Sturmian bounds for BeLiHeH₃¹¹⁺ as a piece of the simple cubic lattice

Nuclei 1–6, of charges 1, 3, 1, 4, 2, 1, are fixed at (0,0,0), (0,0,1), (0,1,1), (0,2,1), (1,1,1) and (2,1,1), in units of 0.6. An electron in ℝ³, at distances r₁, …, r₆ from them, has H = −½Δ − 1/r₁ − 3/r₂ − 1/r₃ − 4/r₄ − 2/r₅ − 1/r₆ in atomic units. We enclose its ground energy E.

Bounds are rounded outwards (lower ones down, upper ones up), and the ratios Mv/v up for E's lower bound and down for its upper one. Gaps and percentages of −E come from the printed bounds.

The point group is C₁, and no two sites are equivalent. The table gives the distances Rᵢⱼ, the potential of the other charges Zⱼ, and ⟨H⟩ (rounded up) in each nucleus's own 1s orbital. Distances, overlaps and matrices are shown rounded, but used unrounded.
site | to 1 | to 2 | to 3 | to 4 | to 5 | to 6 | Σ Zⱼ/Rᵢⱼ | 1s energy
1 | 0 | 0.6 | 0.849 | 1.34 | 1.04 | 1.47 | 11.8 | −8.39
2 | 0.6 | 0 | 0.6 | 1.2 | 0.849 | 1.34 | 9.77 | −13.9
3 | 0.849 | 0.6 | 0 | 0.6 | 0.6 | 1.2 | 17.0 | −9.71
4 | 1.34 | 1.2 | 0.6 | 0 | 0.849 | 1.34 | 8.01 | −15.9
5 | 1.04 | 0.849 | 0.6 | 0.849 | 0 | 0.6 | 12.5 | −13.0
6 | 1.47 | 1.34 | 1.2 | 1.34 | 0.6 | 0 | 10.1 | −7.86
Site 4 gives E ≤ −15.9, and merging all 12 units of charge gives E ≥ −72.

In the inner product of −½Δ + k²/2, k/rᵢ = Σₙ Pᵢₙ/n, where Pᵢₙ projects on the n² Sturmians of shell n about site i (hydrogen orbitals, all with exponent k). So H ≥ −k²/2 exactly when K = Σ ZᵢPᵢₙ/n is at most k (Birman–Schwinger). Past shell N, replacing 1/n by 1/(N+1) raises K and gives a lower bound on E, while replacing it by 0 gives an upper bound. As Σₙ Pᵢₙ = 1, either leaves a finite matrix.

For N = 1, K ≤ 6 + ½Σ ZᵢPᵢ₁, and that sum's nonzero eigenvalues are those of Mᵢⱼ = S(Rᵢⱼ)Zⱼ, with the overlap S(R) = (1+kR)e^(−kR). For a positive v, the top one lies between the least and greatest (Mv)ᵢ/vᵢ (Collatz–Wielandt). At k = 8.1, S(0.6) = 0.045, S(0.849) = 0.0082, S(1.04) = 0.0021, S(1.2) = 0.00064 and the rest are under 0.0005. Here are M and a v:
M | 1 | 2 | 3 | 4 | 5 | 6 | v | Mv/v
1 | 1 | 0.136 | 0.008 | 0.001 | 0.004 | <0.001 | 1 | 1.150
2 | 0.045 | 3 | 0.045 | 0.003 | 0.016 | <0.001 | 1 | 3.110
3 | 0.008 | 0.136 | 1 | 0.182 | 0.091 | 0.001 | 1 | 1.418
4 | <0.001 | 0.002 | 0.045 | 4 | 0.016 | <0.001 | 1 | 4.065
5 | 0.002 | 0.024 | 0.045 | 0.033 | 2 | 0.045 | 1 | 2.150
6 | <0.001 | 0.001 | 0.001 | 0.001 | 0.091 | 1 | 1 | 1.094
So K ≤ 6 + 4.065/2 ≤ 8.1, and E ≥ −32.805.
For the upper bound, K ≥ Σ ZᵢPᵢ₁. At k = 4.2, S(0.6) = 0.283, S(0.849) = 0.129, S(1.04) = 0.068, S(1.2) = 0.039, S(1.34) = 0.024 and S(1.47) = 0.015. Here are M and a v:
M | 1 | 2 | 3 | 4 | 5 | 6 | v | Mv/v
1 | 1 | 0.850 | 0.129 | 0.095 | 0.136 | 0.015 | 1 | 6.872
2 | 0.283 | 3 | 0.283 | 0.156 | 0.259 | 0.024 | 4 | 4.229
3 | 0.129 | 0.850 | 1 | 1.133 | 0.566 | 0.039 | 6 | 4.237
4 | 0.024 | 0.117 | 0.283 | 4 | 0.259 | 0.024 | 12 | 4.270
5 | 0.068 | 0.388 | 0.283 | 0.517 | 2 | 0.283 | 4 | 4.452
6 | 0.015 | 0.071 | 0.039 | 0.095 | 0.566 | 1 | 1 | 4.936
So K reaches 4.229 ≥ 4.2, and E ≤ −8.82.

More shells, with k tuned, give these bounds in interval arithmetic.
N | functions | tail 12/(N+1) | lower | upper | gap/(−E) | time
1 | 6 | 6 | −32.1 | −9.0 | 138% | 20 ms
2 | 30 | 4 | −22.5 | −11.7 | 65% | 20 ms
3 | 84 | 3 | −19.0 | −14.3 | 28% | 30 ms
4 | 180 | 12/5 | −17.7 | −15.7 | 12% | 50 ms
6 | 546 | 12/7 | −17.09 | −16.47 | 3.7% | 0.3 s
8 | 1224 | 4/3 | −16.95 | −16.65 | 1.8% | 1.3 s
9 | 1710 | 6/5 | −16.92 | −16.69 | 1.4% | 2.6 s
From N = 6 to 9 the gap falls like N^−2.4. The upper bound passes site 4's −15.9 by N = 6. An uncertified Ritz calculation in 330 Gaussians gives −16.83.

A cut only misprices the weight beyond it. Here, uncertified, are the N = 9 trial state's weights ⟨Pᵢₙ⟩ in percent, the Gaussians' ⟨1/rᵢ⟩ = −∂E/∂Zᵢ, and the same derivative of the N = 2 lower bound.
site | n=1 | 2 | 3 | 4 | 5 | 6 | n>6 | ⟨1/rᵢ⟩ | at N=2
1 | 1.3 | 7.5 | 19.0 | 24.8 | 20.3 | 10.0 | 17.1 | 0.954 | 2.17
2 | 8.2 | 12.9 | 21.3 | 23.7 | 14.7 | 6.0 | 13.2 | 1.25 | 2.17
3 | 25.8 | 38.5 | 24.0 | 3.8 | 3.5 | 1.2 | 3.2 | 2.12 | 2.37
4 | 57.3 | 21.3 | 12.2 | 6.0 | 1.7 | 0.5 | 1.0 | 3.07 | 6.48
5 | 12.0 | 26.0 | 31.3 | 15.8 | 5.6 | 3.0 | 6.3 | 1.59 | 2.21
6 | 0.4 | 3.5 | 13.9 | 26.9 | 25.7 | 11.1 | 18.5 | 0.863 | 2.17
So ⟨−½Δ⟩ ≈ −16.83 + 0.954 + 3×1.25 + 2.12 + 4×3.07 + 2×1.59 + 0.863 ≈ 6.3. Cutting only some sites from 6 shells to 2 drops the lower bound from −17.09 to −18.76 for {2} (10% of −E), −17.68 for {5} (3.5%), −17.66 for {6} (3.4%), −17.63 for {1} (3.2%), −17.37 for {4} (1.7%) and −17.23 for {3} (0.84%).